The first gap of the optical superlattice −4 cos 2x + 6 cos 4x + 3 cos 6x

An atom on the infinite line has H = −d²/dx² + V with V = −4 cos 2x + 6 cos 4x + 3 cos 6x, of period π, in recoil units. Bound the gap between bands 1 and 2.

Bounds are rounded outwards (lower ones down, upper ones up). Percentages, and bounds on the gap for this V, come from the printed numbers.

V is even, so by Floquet theory gap n lies between the levels aₙ and bₙ that grow out of cos nx and sin nx. Here they are a₁ and b₁, of antiperiod π. Subdividing the period proves V ≥ v = −8.57, against −13 from the amplitudes alone.

a₁ is the lowest level among cos x, cos 3x, cos 5x, …, where
V cos x = −2 cos x + cos 3x + 4.5 cos 5x + 1.5 cos 7x
V cos 3x = cos x + 1.5 cos 3x − 2 cos 5x + 3 cos 7x + 1.5 cos 9x
V cos 5x = 4.5 cos x − 2 cos 3x − 2 cos 7x + 3 cos 9x + 1.5 cos 11x
V cos 7x = 1.5 cos x + 3 cos 3x − 2 cos 5x − 2 cos 9x + 3 cos 11x + 1.5 cos 13x
Twice the mean of f(H − E)g, for f and g up to cos 7x, is the matrix

  [−1 − E, 1, 4.5, 1.5]
  [1, 10.5 − E, −2, 3]
  [4.5, −2, 25 − E, −2]
  [1.5, 3, −2, 49 − E]

At E = −1.942 its pivots in Gaussian elimination (exact in sign) are 0.942, 11.4, 1.41 and −0.821. As one is negative, min–max gives a₁ < −1.942. On the omitted waves H − E ≥ q² + v − E, where q ≥ 9 is the wave number. So the Schur complement is at least the matrix minus Σ uuᵀ/(q² + v − E), with u each wave's column of couplings. For the lower bound take E = −1.949:

omitted | u | denominator
cos 9x | (0, 1.5, 3, −2) | 81 − 8.57 + 1.949 = 74.379
cos 11x | (0, 0, 1.5, 3) | 121 − 8.57 + 1.949 = 114.379
cos 13x | (0, 0, 0, 1.5) | 169 − 8.57 + 1.949 = 162.379

The entries that change are
(2, 2): 12.449 − 2.25/74.379 ≈ 12.41875
(2, 3): −2 − 4.5/74.379 ≈ −2.06050
(2, 4): 3 + 3/74.379 ≈ 3.04033
(3, 3): 26.949 − 9/74.379 − 2.25/114.379 ≈ 26.80833
(3, 4): −2 + 6/74.379 − 4.5/114.379 ≈ −1.95867
(4, 4): 50.949 − 4/74.379 − 9/114.379 − 2.25/162.379 ≈ 50.80268

The pivots become 0.949, 11.4, 1.40 and 0.196. As none is negative, a₁ ≥ −1.949.

b₁ is the lowest level among sin x, sin 3x, sin 5x, …, where
V sin x = 2 sin x − 5 sin 3x + 1.5 sin 5x + 1.5 sin 7x
V sin 3x = −5 sin x − 1.5 sin 3x − 2 sin 5x + 3 sin 7x + 1.5 sin 9x
V sin 5x = 1.5 sin x − 2 sin 3x − 2 sin 7x + 3 sin 9x + 1.5 sin 11x
V sin 7x = 1.5 sin x + 3 sin 3x − 2 sin 5x − 2 sin 9x + 3 sin 11x + 1.5 sin 13x
Up to sin 7x the matrix is

  [3 − E, −5, 1.5, 1.5]
  [−5, 7.5 − E, −2, 3]
  [1.5, −2, 25 − E, −2]
  [1.5, 3, −2, 49 − E]

At E = −0.405 its pivots are 3.41, 0.563, 24.7 and −0.179. As one is negative, b₁ < −0.405. For the lower bound take E = −0.418:

omitted | u | denominator
sin 9x | (0, 1.5, 3, −2) | 81 − 8.57 + 0.418 = 72.848
sin 11x | (0, 0, 1.5, 3) | 121 − 8.57 + 0.418 = 112.848
sin 13x | (0, 0, 0, 1.5) | 169 − 8.57 + 0.418 = 160.848

The entries that change are
(2, 2): 7.918 − 2.25/72.848 ≈ 7.88711
(2, 3): −2 − 4.5/72.848 ≈ −2.06177
(2, 4): 3 + 3/72.848 ≈ 3.04118
(3, 3): 25.418 − 9/72.848 − 2.25/112.848 ≈ 25.27452
(3, 4): −2 + 6/72.848 − 4.5/112.848 ≈ −1.95751
(4, 4): 49.418 − 4/72.848 − 9/112.848 − 2.25/160.848 ≈ 49.26935

The pivots become 3.42, 0.573, 24.6 and 0.171. As none is negative, b₁ ≥ −0.418.

So 1.524 ≤ b₁ − a₁ ≤ 1.544. With other numbers of waves in each sector:

waves | a₁ | b₁ | uncertainty/gap | time
1 | [−2.5, −0.9] | [−3.6, 3.1] | 542% | 2 ms
2 | [−2.3, −1.0] | [−0.45, −0.23] | 99% | 2 ms
3 | [−1.959, −1.898] | [−0.46, −0.23] | 19% | 3 ms
4 | [−1.9489, −1.9427] | [−0.418, −0.405] | 1.3% | 2 ms
5 | [−1.9484, −1.9472] | [−0.41616, −0.41580] | 0.10% | 2 ms
6 | [−1.9483102, −1.9483034] | [−0.416141, −0.416041] | 0.0070% | 2 ms
7 | [−1.9483099, −1.9483080] | [−0.41613603, −0.41613504] | 0.00019% | 2 ms

The gap therefore lies in [1.53217197, 1.53217486].

A band's Wannier function is centred on x = 0 if its two edges have the same parity, and on π/2 otherwise (Kohn, Zak). Certified with up to 24 waves, and rounded outwards:

band | bottom | top | centre
1 | a₀ ≥ −2.129 | a₁ ≤ −1.948 | 0
2 | b₁ ≥ −0.417 | b₂ ≤ −0.029 | 0
3 | a₂ ≥ 7.437 | a₃ ≤ 10.153 | 0

Changing one amplitude:

amplitude of cos 6x | a₁ − b₁
−3 | [−1.37, −1.36]
0 | [−1.50, −1.49]
1.5 | [−1.53, −1.52]
3 | [−1.54, −1.53]
6 | [−1.49, −1.48]
9 | [−1.39, −1.38]